A sum of squares for a compass model on an infinite decorated chain of three sites per cell

Each site has a spin ½ with Pauli matrices X, Y, Z, and a string is a product of these. H is the sum of h over all shifts of the site numbers by multiples of 3. Enclose the ground-state energy per cell, e₀, for
  (a) h = 4X₁X₃ + X₂X₃ + Y₂Y₄ + Z₂Z₆ + Y₃Y₆
  (b) h = −Z₁Z₃ − Y₂Y₃ − X₂X₄ − Z₂Z₆ − X₃X₆
  (c) h = −4Y₁Y₃ − 2Z₂Z₃ − X₂X₄ − 2Z₂Z₆ − X₃X₆

Bounds are rounded outwards (lower ones down, upper ones up). Unless stated otherwise, percentages come from the rounded numbers as printed.

(a) Giving each term its own lowest eigenvalue, e₀ ≥ −8. The aim is to write the energy as a constant plus squares A†A, whose means cannot be negative. H is unchanged by shifts. Average the ground state over them, and write ≃ between operators that then have equal means. In A†A, two strings with real coefficients leave a cross term only if they commute, and a relative factor i reverses that. Take
  A₁ = 10 + 2Z₂Z₆ + 10X₄X₆ + 3iY₂Z₄X₆ + 2iY₃X₅Z₆
    A₁†A₁ = 217 + 40Z₂Z₆ + 200X₄X₆ + 60Y₂Y₄ + 40Y₃X₄X₅Y₆ ≃ 217 + 40Z₂Z₆ + 200X₁X₃ + 60Y₂Y₄ + 40Y₃X₄X₅Y₆
  A₂ = 3 + 5Y₃Y₆ + iZ₂Y₃X₆ − 2iY₃X₄Z₆ − 3iY₃X₅Z₆ − 2X₄X₅
    A₂†A₂ = 52 + 30Y₃Y₆ + 10Z₂Z₆ + 20X₄X₆ + 30X₅X₆ − 20Y₃X₄X₅Y₆ ≃ 52 + 30Y₃Y₆ + 10Z₂Z₆ + 20X₁X₃ + 30X₂X₃ − 20Y₃X₄X₅Y₆
Let W = A₁†A₁ + 2A₂†A₂, and compare it with the energy term by term:
operator | coefficient in W | in 60h
X₁X₃ | 200 + 2·20 = 240 | 240
X₂X₃ | 2·30 = 60 | 60
Y₂Y₄ | 60 | 60
Z₂Z₆ | 40 + 2·10 = 60 | 60
Y₃Y₆ | 2·30 = 60 | 60
Y₃X₄X₅Y₆ | 40 + 2·(−20) = 0 | 0
1 | 217 + 2·52 = 321 | 0
So 60h ≃ W − 321. As ⟨W⟩ ≥ 0, e₀ ≥ −5.35.

For an upper bound, take the state (unnormalized, with Z = 1 on ↑), repeated every three sites:
  5|↑↑↑⟩ + 6|↑↑↓⟩ − 4|↑↓↑⟩ − 5|↑↓↓⟩ − 5|↓↑↑⟩ − 4|↓↑↓⟩ + 6|↓↓↑⟩ + 5|↓↓↓⟩ on sites 2, 4 and 6, with ⟨X₂⟩ = ⟨X₄X₆⟩ = −49/51, ⟨X₆⟩ = 50/51, ⟨Y₆⟩ = 0, ⟨Y₂Y₄⟩ = ⟨Z₂Z₆⟩ = −10/51
A term's mean is the product of its parts' means in the blocks. This gives ⟨h⟩ = 4·(−49/51) + (−49/51)·(50/51) − 10/51 − 10/51 ≤ −5.1772.

Hence −5.35 ≤ e₀ ≤ −5.1772, a gap of 3.3% of the trial energy's depth below the spectrum's mean (at 0). A ring of 12 sites gives −5.234 (uncertified). Of the unrounded lower bound's slack in that ring, in shares rounded to add up, the squares in turn hold 51%, 49%.

(b) Term by term, e₀ ≥ −5. Average as before. Take
  A₁ = 4 − 3X₂X₄ − 3Z₂Z₆ + iZ₂Y₃X₄ − iX₂Y₃Z₆ + iZ₂X₃Y₆
    A₁†A₁ = 37 − 24X₂X₄ − 24Z₂Z₆ − 12Y₂Y₃ − 6Y₂X₃X₄Y₆ − 6X₃X₆
  A₂ = 3 − 6X₃X₆ + 2iY₂Z₃X₆ − 4iZ₁Y₃X₆ − iY₂X₄Z₆
    A₂†A₂ = 66 − 36X₃X₆ − 24Y₂Y₃ − 48Z₁Z₃ + 12Y₂X₃X₄Y₆
Let W = 2A₁†A₁ + A₂†A₂:
operator | in W | in 48h
Z₁Z₃ | −48 | −48
Y₂Y₃ | 2·(−12) − 24 = −48 | −48
X₂X₄ | 2·(−24) = −48 | −48
Z₂Z₆ | 2·(−24) = −48 | −48
X₃X₆ | 2·(−6) − 36 = −48 | −48
Y₂X₃X₄Y₆ | 2·(−6) + 12 = 0 | 0
1 | 2·37 + 66 = 140 | 0
So 48h ≃ W − 140. Thus e₀ ≥ −35/12 ≥ −2.9167.

For an upper bound, take the state, repeated every three sites:
  2|↑↑↑⟩ − |↑↑↓⟩ + |↓↓↑⟩ − 2|↓↓↓⟩ on sites 2, 4 and 6, with ⟨Y₂⟩ = ⟨Y₆⟩ = 0, ⟨X₆⟩ = −4/5, ⟨X₂X₄⟩ = 4/5, ⟨Z₂Z₆⟩ = ⟨Z₄Z₆⟩ = 3/5
This gives ⟨h⟩ = −3/5 − 4/5 − 3/5 − (−4/5)·(−4/5) = −2.64.

Hence −2.9167 ≤ e₀ ≤ −2.64, a gap of 10% of the trial energy's depth below the spectrum's mean (at 0). A ring of 12 sites gives −2.795. The squares hold 31%, 69%.

(c) Term by term, e₀ ≥ −10. Average as before. Take
  A₁ = 3 + 2iY₂X₄Z₆ − 2iZ₂X₃Y₆ + 2iX₃Z₅Y₆ − 4Z₂Z₅
    A₁†A₁ = 37 − 32Z₂Z₅ − 8X₂X₃X₄X₆ − 16X₂X₄Z₅Z₆
  A₂ = 4 − 6Y₄Y₆ + 2iZ₂Y₄X₆ + 2iY₄Z₅X₆ − iX₃Y₄Z₆ − iX₂Z₄Y₆
    A₂†A₂ = 62 − 48Y₄Y₆ − 24Z₂Z₆ − 24Z₅Z₆ − 12X₃X₆ − 12X₂X₄ + 8Z₂Z₅ + 4X₂X₄Z₅Z₆ + 2X₂X₃X₄X₆ ≃ 62 − 48Y₁Y₃ − 24Z₂Z₆ − 24Z₂Z₃ − 12X₃X₆ − 12X₂X₄ + 8Z₂Z₅ + 4X₂X₄Z₅Z₆ + 2X₂X₃X₄X₆
Let W = A₁†A₁ + 4A₂†A₂:
operator | in W | in 48h
Y₁Y₃ | 4·(−48) = −192 | −192
Z₂Z₃ | 4·(−24) = −96 | −96
X₂X₄ | 4·(−12) = −48 | −48
Z₂Z₆ | 4·(−24) = −96 | −96
X₃X₆ | 4·(−12) = −48 | −48
Z₂Z₅ | −32 + 4·8 = 0 | 0
X₂X₃X₄X₆ | −8 + 4·2 = 0 | 0
X₂X₄Z₅Z₆ | −16 + 4·4 = 0 | 0
1 | 37 + 4·62 = 285 | 0
So 48h ≃ W − 285. Thus e₀ ≥ −95/16 = −5.9375.

For an upper bound, take these blocks side by side, repeated every three sites:
  5|↑↑⟩ + 2|↑↓⟩ + 5|↓↑⟩ − 2|↓↓⟩ on sites 1 and 3, with ⟨X₁⟩ = ⟨Z₃⟩ = 21/29, ⟨X₃⟩ = 0, ⟨Y₁Y₃⟩ = 20/29
  7|↑⟩ + |↓⟩ on site 2, with ⟨X₂⟩ = 7/25, ⟨Z₂⟩ = 24/25
This gives ⟨h⟩ = −4·(20/29) − 2·(24/25)·(21/29) − (7/25)·(21/29) − 2·(24/25)·(21/29) = −4163/725 ≤ −5.7420.

Hence −5.9375 ≤ e₀ ≤ −5.7420, a gap of 3.4% of the trial energy's depth below the spectrum's mean (at 0). A ring of 12 sites gives −5.817. The squares hold 48%, 52%.